Moment hierarchy for a compass–Γ-type model on the dice lattice, K = (−1, −1), Γ = 0.5

Spins 1/2 with Pauli matrices σ = (X, Y, Z) sit on the infinite dice lattice (the dual of the tiling 3.6.3.6). Its 2D cell has three sites (A, B1, B2), and B1(1,0) is B1 shifted by (1,0) cells. Each cell's six bonds form two symmetry classes:
class 1, K₁ = −1: x-bonds A–B1, A–B2 (making three-site paths)
class 2, K₂ = −1: y-bonds A–B1(1,0), A–B2(0,−1); z-bonds A–B1(0,1), A–B2(−1,0) (making one-dimensional strands)
H = Σ K σᵞᵢσᵞⱼ + Γ Σ (σᵅᵢσᵝⱼ + σᵝᵢσᵅⱼ) counts each bond once, with Γ = 0.5. Here γ is the bond's own axis, and α and β are the other two. Bound the ground-state energy per site, e.

Bounds and proved ranges are rounded outwards (lower ends down, upper ends up). Gaps and percentages come from the printed numbers.

Let k₁, k₂ be the means of ⟨σᵞσᵞ⟩ over each class and g₁, g₂ those of ⟨σᵅσᵝ + σᵝσᵅ⟩ over each class. Then e = −(2/3)k₁ − (4/3)k₂ + (1/3)g₁ + (2/3)g₂. A symmetry that permutes the bonds' axes permutes X, Y and Z with them, by a rotation that includes time reversal if the permutation is odd. One bond is diagonal in Bell states, with levels 1, 1, −2, 0. Term by term, e ≥ −2 × 2 = −4.0000.

Any state bounds e from above. These repeat a unit along the given cell vectors, perhaps with commuting or disjoint gates on top, so that interval arithmetic can evaluate them on the infinite lattice.
optimized unit | repeated by | e ≤
six unentangled spins | (1,1) (1,−1) | −1.1240
six spins with 12 commuting gates exp(−iθSᶻSᶻ), one a bond, in local axes | (1,1) (1,−1) | −1.3939
one 12-site cluster | (2,−2) (1,1) | −1.3843
one 12-site cluster joined by three 4-site gates | (2,0) (0,2) | −1.4842

The matrix ⟨P†Q⟩ over any list of operators is positive semidefinite in every state. A ground state averaged over symmetries keeps its energy, so entries can be equated under translations and 4 point operations, and many vanish or coincide by spin symmetries and time reversal. Optimizing over the remaining entries, or moments, is a semidefinite program, whose dual certificate is verified in interval arithmetic. Lists are centred on A and B1, with 1 included, and reach is the sum of an operator's sites' distances from the centre, in bonds. For example, with A, B1, B1(1,0), B1(0,1) as sites 0 to 3, the matrix's real part includes
P \ Q | X₀ | X₁ | Y₃ | iZ₀Y₂ | iZ₀Z₁
X₀ | 1 | k₁ | ⟨X₀Y₃⟩ | k₂ | (1/2)g₁
X₁ | k₁ | 1 | ⟨X₁Y₃⟩ | 0 | (1/2)g₁
Y₃ | ⟨X₀Y₃⟩ | ⟨X₁Y₃⟩ | 1 | 0 | 0
iZ₀Y₂ | k₂ | 0 | 0 | 1 | ⟨Z₁Y₂⟩
iZ₀Z₁ | (1/2)g₁ | (1/2)g₁ | 0 | ⟨Z₁Y₂⟩ | 1

rung | operators added (how many at each centre) | moments | e ≥ | relative gap to −1.4842 | uncertified k₁, k₂, g₁, g₂ | seconds
1 | X, Y, Z to reach 1 (21+12); H's own bond strings to reach 1 (18+9) | 22 | −1.7748 | 20% | 0.44, 0.51, −0.86, −0.78 | <0.1
2 | X, Y, Z to reach 2 (39+48) | 66 | −1.7748 | 20% | 0.44, 0.51, −0.86, −0.78 | <0.1
3 | other Pauli strings on bonds to reach 1 (36+18) | 66 | −1.7075 | 15% | 0.35, 0.52, −0.88, −0.75 | <0.1
4 | products of spins two steps apart to reach 2 (189+135) | 841 | −1.6245 | 9.5% | 0.30, 0.51, −0.91, −0.66 | 0.6
5 | three-spin products to reach 2 (405+81) | 841 | −1.5894 | 7.1% | 0.28, 0.51, −0.86, −0.65 | 0.7
6 | X, Y, Z to reach 3 (93+75); H's own bond strings to reach 3 (54+54); other Pauli strings on bonds to reach 5 (252+234); three-spin products to reach 3 (729+486) | 6943 | −1.5615 | 5.2% | 0.27, 0.50, −0.84, −0.65 | 74
Three-spin products live on connected triples.

Starting from rung 5's −1.5894, each group of operators is either dropped or extended by one shell, and the extensions' gains were used to choose rung 6:
operators | e ≥ if dropped | next reach (how many) | moments | e ≥ if extended
X, Y, Z | −1.5894 | 3 (93+75) | 2611 | −1.5861
H's own bond strings | −1.5894 | 3 (54+54) | 1804 | −1.5890
other Pauli strings on bonds | −1.5894 | 3 (108+108) | 2092 | −1.5840
products of spins two steps apart | −1.5919 | not run | – | –
three-spin products | −1.6245 | 3 (729+486) | 2947 | −1.5706
Dropping three-spin products costs most, 0.0351 or 33% of that rung's gap. Of the extensions that were run, that of three-spin products gains most, 0.0188 or 18% of that rung's gap. Adding other Pauli strings on bonds gained 0.0673 at first, but none of that is lost by dropping them now.

Rung 6 raises the −4.0000 found by hand to −1.5615, with a separate certificate that isn't printed. So −1.5615 ≤ e ≤ −1.4842, which is 0.3602 to 0.4375 below the unentangled state's −1.1240. Diagonalizing 12 sites with periods (2,−2) (1,1) gives an uncertified −1.5101. Minimizing and maximizing a mean under rung 5 and e ≤ −1.4842 bounds it too.
symmetry-averaged mean | rung 6, uncertified | best trial state | proved range
k₁ | 0.270 | 0.169 | −0.101 to 0.665
k₂ | 0.499 | 0.487 | 0.320 to 0.597
g₁ | −0.841 | −0.873 | not run
g₂ | −0.654 | −0.648 | −0.964 to −0.206

At other values of Γ, rung 5 and a state with commuting gates, its repeating unit and angles chosen afresh for each row, give these bounds, beside the rung's uncertified means:
Γ | e ≥ | e ≤ | relative gap | k₁ | k₂ | g₁ | g₂
−0.1 | −1.1157 | −0.9410 | 19% | 0.48 | 0.48 | 0.77 | 0.73
0.1 | −1.0871 | −0.9462 | 15% | 0.46 | 0.51 | −0.62 | −0.45
0.3 | −1.3194 | −1.1280 | 17% | 0.39 | 0.51 | −0.76 | −0.57
0.7 | −1.8961 | −1.6810 | 13% | 0.13 | 0.52 | −0.92 | −0.74
0.9 | −2.2226 | −1.9750 | 13% | 0.08 | 0.51 | −0.90 | −0.79
1.3 | −2.8960 | −2.5737 | 13% | 0.03 | 0.50 | −0.87 | −0.84